Lower bounds from spin-reflection positivity for a nine-site piece of the square lattice in the Hubbard model

The sites, with one orbital each, lie on a square grid:

 1   2   3
 4   5   6   7
 8       9

The 10 nearest-neighbour bonds are 1–2–3, 4–5–6–7, 1–4, 2–5, 3–6, 4–8 and 6–9. The Hamiltonian is H = −t Σ hᵢⱼ + U Σ nᵢ↑nᵢ↓, where hᵢⱼ = Σσ (c†ᵢσ cⱼσ + h.c.) hops along a bond. Here t = 1 and U = 8, so energies are in units of t.

E(M) is the lowest energy of this finite lattice model with nine electrons and Sᶻ = M, that is, with total spin at least M. We certify these energies and the spin gap.

Bounds are rounded outwards (lower ones down, upper ones up), unless marked ≈. Differences and percentages come from the printed numbers, and errors marked < are rounded up.

Sites 1, 3, 5, 7, 8 and 9 form one sublattice, against three in the other, and we start from half the difference, M = 3/2. Exchange particles and holes for the down spins, with a sign on one sublattice. A state becomes an 84×84 matrix W, indexed by the occupations a of six up electrons and b of six down holes. H acts as L(W) = TW + WT + D∘W, where T is the spinless hopping, ∘ multiplies entries, and D(a, b) = 48 − 8a·b. The cross term is minus a Gram matrix.

Replacing a Hermitian W by |W| can't raise that term and changes no other, so some lowest state has W₀ ⪰ 0 (Lieb). If W ≻ 0 and L(W) ⪰ eW, then E(3/2) tr(W₀W) = tr(W₀L(W)) ≥ e tr(W₀W). This matrix form of Barta's bound needs only 84×84 factorizations for 7,056 amplitudes. The one-electron levels are ±2.591, ±1.587, ±0.877 and 0 (three times). W = 1 has L(W) = 2T, so the lowest six give e ≈ 2×(−5.055) = −10.110. The best determinant found gives −2.40652 and a converged Lanczos vector −2.92105. Errors below are measured from the latter, as shares of the correlation energy between the two, 0.51453.

The matrix exp(−βT) is a projected spin-density-wave state, and multiplying its entries by exp(−gD), a Gutzwiller factor, keeps it positive. With tr W² = 1 and δ = 10⁻⁷ added to the diagonal, the largest e and the Rayleigh quotient bracket E(3/2) (a dash is below −100):

β | g = 0 | g = 0.05 | g = 0.1 | g = 0.2 | g = 0.3
0.1 | [−6.7, −1.5] | [−7.7, −1.1] | [−8.4, −0.8] | [−9.4, −0.3] | [−9.8, −0.1]
0.2 | [−4.3, −2.29] | [−5.7, −1.9] | [−7.0, −1.4] | [−8.6, −0.7] | [−9.4, −0.3]
0.3 | [−11.3, −2.32] | [−4.2, −2.33] | [−5.7, −1.92] | [−7.9, −1.0] | [−9.1, −0.5]
0.5 | [−46, −1.3] | [−9.1, −2.41] | [−4.0, −2.44] | [−6.7, −1.5] | [−8.4, −0.7]
1 | [–, 1.6] | [−26, −1.1] | [−7.0, −2.42] | [−5.4, −2.16] | [−7.5, −1.1]
2 | [–, 3.9] | [−37, 0.5] | [−14, −1.6] | [−6.9, −2.36] | [−7.5, −1.4]

The best lower bound here, at β = 0.5 and g = 0.1, errs by 210%, and the best upper bound, at the same point, by 93%. Lanczos vectors grown from W = 1 needn't be positive, so δ is tuned for their lower bounds.

steps | least eigenvalue of W | δ | E(3/2) ≥ | error | E(3/2) ≤ | error
4 | 0.02 | 0.03 | −4.46 | 299% | −2.457 | 90%
8 | −0.03 | 0.1 | −4.88 | 381% | −2.773 | 29%
12 | −0.02 | 0.1 | −6.29 | 655% | −2.897 | 4.7%
16 | −0.002 | 0.01 | −5.56 | 513% | −2.9190 | 0.40%
24 | 4×10⁻⁴ | 3×10⁻⁴ | −3.27 | 68% | −2.92103 | 0.0039%
32 | 4×10⁻⁴ | 3×10⁻⁵ | −2.939 | 3.5% | −2.92105 | <0.002%

After 101 Lanczos steps, W's eigenvalues begin 0.759, 0.269, 0.214, 0.203 and 0.183. With δ = 10⁻⁹ it proves −2.92106 ≤ E(3/2) ≤ −2.92105, in 0.09 s. Other sectors go the same way.

M | size of W | free electrons | E(M) ≥ | E(M) ≤ | E(M) − E(M − 1)
1/2 | 126 | −10.110 | −2.9211 | −2.9210 | –
3/2 | 84 | −10.110 | −2.9211 | −2.9210 | [−0.0001, 0.0001]
5/2 | 36 | −8.356 | −2.3369 | −2.3368 | [0.5841, 0.5843]
7/2 | 9 | −5.182 | −1.3823 | −1.3822 | [0.9545, 0.9547]
9/2 | 1 | 0.000 | 0.0000 | 0.0000 | [1.3822, 1.3823]

So E(3/2) belongs to a quartet, no state lies more than 0.0001 below it, and the lowest state of higher spin is 0.5841 to 0.5843 above it, against 1.754 for free electrons.